Two spin-½ fermions in a double well, in one dimension

Two spin-½ fermions (ħ = m = 1) move in the continuum on the whole line, in the potential v(x) = −4/cosh²((x + 1.5)/0.75) − 5/cosh²((x − 1.5)/0.75). They have the Rydberg-dressed repulsion w(r) = 0.5/[1 + r⁶]. E is the lowest singlet, and E′ the lowest triplet.

Bounds, including those on v and orbital energies, are rounded outwards (lower ones down, upper ones up). Gaps come from the printed numbers.

Cutting the line at ±5 with Neumann conditions can only lower E, and v ≥ −0.002 outside. With one or two particles out there, their repulsion dropped and the rest bounded as below, the energy is at least −3.302 − 0.002 = −3.304 or −2 × 0.002 = −0.004. So a lower bound for |x| < 5 holds on the whole line, up to −3.304.

Inside the cuts, orbitals 1 to 5 have energies of at least −3.302, −2.524, −0.846, −0.352, 0.077. Dropping w gives E ≥ −2 × 3.302 = −6.604.

A preliminary trial state gives E ≤ −6.17. Bazley's inequality w ≥ P[P(w + c)⁻¹P]⁻¹P − c holds for any projection P and shift c > 0. If P keeps the orbital products with energy under the cutoff −6.17 + c, all others stay at or above −6.17, and a finite matrix gives the bound. For the orbitals (1,1) alone, ⟨w⟩ ≈ 0.436 would become 1/0.7025 − 1 ≈ 0.423 at c = 1. The cutoff −5.17 keeps (1,1) and (1,2), where 1/(w + 1) ≈ [[0.703, −0.012], [−0.012, 0.995]]. From unrounded entries and orbital energies, H becomes [[−6.179, 0.017], [0.017, −5.820]], which gives −6.180. The best trial state's main configurations in the first eight orbitals have these uncertified weights.
orbitals | energy | in that matrix's lowest state | in the best trial state (hard-wall orbitals)
(1,1) | −2 × 3.302 = −6.604 | 0.9977 | 0.9966
(1,2) | −3.302 − 2.524 = −5.826 | 0.0023 | 0.0026
(1,5) | −3.302 + 0.077 = −3.225 | left out | 0.0003
all others | – | under 0.0005 | 0.0005

Rayleigh–Ritz with walls at ±5 gives upper bounds, and gaps are relative to w's effect, 0.433.
c | cutoff | Neumann states | lower | upper | gap | time
1 | −5.17 | 2 | −6.180 | −6.167 | 3.0% | 20 ms
3 | −3.17 | 7 | −6.1722 | −6.1679 | 0.99% | 20 ms
5 | −1.17 | 18 | −6.17097 | −6.17028 | 0.16% | 20 ms
10 | 3.83 | 61 | −6.17075 | −6.17063 | 0.028% | 30 ms
30 | 23.83 | 230 | −6.170691 | −6.170677 | 0.0032% | 90 ms
So −6.170691 ≤ E ≤ −6.170677. Removing one particle leaves one particle in [−3.30142, −3.30140], costing 2.869257 to 2.869291.

The same method encloses the other state.
state | bound without w (inside the cuts) | main orbitals and weight | lower | upper | minus E
lowest triplet | −5.826 | (1,2), over 99% | −5.820636 | −5.820623 | [0.350041, 0.350068]

Other repulsions give:
w | E | E′ − E
0.05/[1 + r⁶] | [−6.55923, −6.55922] | [0.73519, 0.73522]
0.125/[1 + r⁶] | [−6.49398, −6.49396] | [0.67051, 0.67055]
0.25/[1 + r⁶] | [−6.38561, −6.38559] | [0.56309, 0.56313]
0.75/[1 + r⁶] | [−5.96092, −5.96089] | [0.14205, 0.14210]